Second-order bounds on the π population of C3 in 1,2,4-triazine

1,2,4-Triazine, C₃H₃N₃, is the planar ring N–N–CH–N–CH–CH, numbered 1 to 6 in that order. The ring atoms lie on a circle in the yz plane, with z pointing from its centre to N1 and numbers increasing from +z towards +y, and outside bonds are radial. It has N1–N2 = 1.33, N2–C3 = 1.33, C3–N4 = 1.33, N4–C5 = 1.32, C5–C6 = 1.41, C6–N1 = 1.33 and C–H = 1.09 Å. Ĥ is the Coulomb Hamiltonian of 6 π electrons (36 more are frozen) in 6 orbitals: π₁² π₂² π₃² of Hartree–Fock (RHF) in cc-pVDZ, and the 3 virtual π combinations closest to the STO-3G space. Its rounded integrals define a finite-basis problem, not the continuum one. Energies are in Eh, with totals counted from E(RHF) = −278.658 Eh. The Fock levels are π₁ −0.606 (21% on N2), π₂ −0.453 (38% on N4), π₃ −0.399 (33% on C6), π₄ 0.153 (30% on N1), π₅ 0.187 (37% on C3) and π₆ 0.401 (20% on C5). Percentages are uncertified weights of orbitals on atoms and, below, of vectors in excitations i → a of the RHF determinant (only the largest are listed).

ψ is the lowest of 175 ¹A′ states (in Cs), and A is the π population of C3, the number of electrons in its atomic orbital. Operators are projected on these states. Atomic orbitals are the valence STO-3G functions, projected on the active orbitals and Löwdin-orthogonalized. Enclose ⟨A⟩ in ψ with a width quadratic in the error of the trial states φ: the normalized Møller–Plesset wavefunctions through a given order. A sharp floor under the second level may be used. Bounds are rounded outwards. Widths are taken from the printed bounds; other table entries, intermediate steps and diagnostics use unrounded values.

As exceptions, shares of the width and ratios quoted in the text come from the printed numbers. The bound s on the sine of φ's angle to ψ is rounded up.

The one-electron matrix of A has the rounded eigenvalues 0 (×5), 1. Filling the unrounded ones from either end with 3 pairs gives A₋ = 0 ≤ A ≤ A₊ = 2. The second ¹A′ level (47% π₃ → π₄), rounded down, is β = 0.156. A verified Cholesky factorization of Ĥ − β plus a rank-one term proves that only ψ lies below it (this step needs the whole matrix, and is not timed below). Let E and a be the means in φ, r = (Ĥ − E)φ, σ = ‖r‖ and f = (A − a)φ. By Temple and Eckart, the sine of φ's angle to ψ is at most s = σ/√(σ² + (β − E)²).

For x ⊥ φ, subtracting [Ĥ, |x⟩⟨φ| − |φ⟩⟨x|] from A leaves ⟨A⟩ unchanged since ψ is an eigenstate (the hypervirial theorem). In φ, the mean becomes a′ = a − 2⟨r, x⟩ and the spread ρ = ‖f − Kx‖, where K is Ĥ − E projected off φ. Splitting ψ along and across φ then puts ⟨A⟩ between a′ ∓ 2sρ + s²(A∓ − a′ ∓ 2σ‖x‖), and solving Kx ≈ f removes the term linear in s.

Order 6 has E = −0.0817 and σ = 0.007051, so s = 0.007051/√(0.007051² + 0.2377²) ≈ 0.0297. It has a = 0.92696, ‖f‖ = 0.5991 and ⟨r, f⟩ = −0.000148. On f, K has mean 0.54137 and root mean square 0.55587, so the best multiple is x = (0.54137/0.55587²) f = 1.75 f, with ρ = 0.5991×√(1 − (0.54137/0.55587)²) ≈ 0.136. With x minimizing ρ among m vectors f, Kf, …:
m | ms | ρ | ‖x‖ | a′ | 2sρ | lower | upper
0 | – | 0.599 | 0 | 0.92696 | 0.0355 | 0.890 | 0.964
1 | 3 | 0.136 | 1.05 | 0.92748 | 0.00806 | 0.918 | 0.937
2 | 8 | 0.0512 | 1.15 | 0.92768 | 0.00303 | 0.9238 | 0.9317
4 | 13 | 0.00824 | 1.19 | 0.92774 | 0.000489 | 0.9264 | 0.9292
8 | 18 | 0.000498 | 1.19 | 0.92774 | 2.95×10⁻⁵ | 0.9268 | 0.9288
16 | 23 | 3.66×10⁻⁶ | 1.19 | 0.92774 | 2.17×10⁻⁷ | 0.9269 | 0.9287

At m = 8 the bounds are 0.92774 − 2.95×10⁻⁵ − 0.000879×(0.928 + 0.017) and 0.92774 + 2.95×10⁻⁵ + 0.000879×(1.072 + 0.017). The two terms in ρ are then 3.0% of the width, against 96% at m = 0. The last x is 47% π₃ → π₅, 19% π₁ → π₅ and 13% π₃ → π₆, and its largest contributions to a′ − a are 0.00014 (π₁ → π₅), −0.00013 (π₃ → π₅) and 8.4×10⁻⁵ (π₁ π₂ π₃ → π₄ π₅ π₆).

Diagonalization gives 0.92774, from which these errors are counted. Each row uses the first m within 15% of its best width (before clipping to A's range), and the last column divides its width by 0.0240, the distance from RHF's 0.9037 to the uncertified true 0.9277 (A₋ or A₊ marks a bound no better than that):
φ | dimension | σ | s | error of a | of the last a′ | width at m = 0 | m used | lower | upper | relative width
RHF | 1 | 0.253 | 0.851 | −0.024 | 0.0045 | 2.0 | 2 | A₋ | A₊ | 83
order 1 | 55 | 0.114 | 0.464 | −0.022 | 0.0010 | 1.7 | 4 | 0.64 | 1.25 | 25
order 2 | 165 | 0.0657 | 0.273 | −0.015 | 0.00027 | 0.84 | 4 | 0.83 | 1.03 | 8.3
order 3 | 175 | 0.0390 | 0.164 | −0.0082 | 3.6×10⁻⁵ | 0.46 | 4 | 0.896 | 0.963 | 2.8
order 4 | 175 | 0.0227 | 0.0953 | −0.0042 | −7.8×10⁻⁶ | 0.26 | 8 | 0.918 | 0.939 | 0.88
order 6 | 175 | 0.00705 | 0.0297 | −0.00078 | −3.1×10⁻⁶ | 0.074 | 8 | 0.9268 | 0.9288 | 0.083
order 8 | 175 | 0.00187 | 0.00787 | 9.2×10⁻⁶ | −1.5×10⁻⁷ | 0.020 | 8 | 0.92767 | 0.92782 | 0.0063

From order 1 to order 8, s falls 59-fold, the plain width 85-fold and the corrected one 4100-fold. The RHF value, 0.903699, is first excluded by order 4, and order 8 proves that correlation in this space raises ⟨A⟩ by 0.02397 to 0.02413. Of the uncertified shift, 0.0240, changes of occupation (chiefly π₁ −0.043, π₂ −0.095, π₃ −0.089, π₄ +0.102 and π₅ +0.086) supply 0.0064. The other 0.0176 is off-diagonal, A_pq times the density matrix, with its largest terms from π₃–π₅ (2×0.299×0.0199 ≈ 0.012), π₁–π₅ (2×0.254×0.0123 ≈ 0.0062) and π₂–π₅ (2×0.114×(−0.0129) ≈ −0.0029).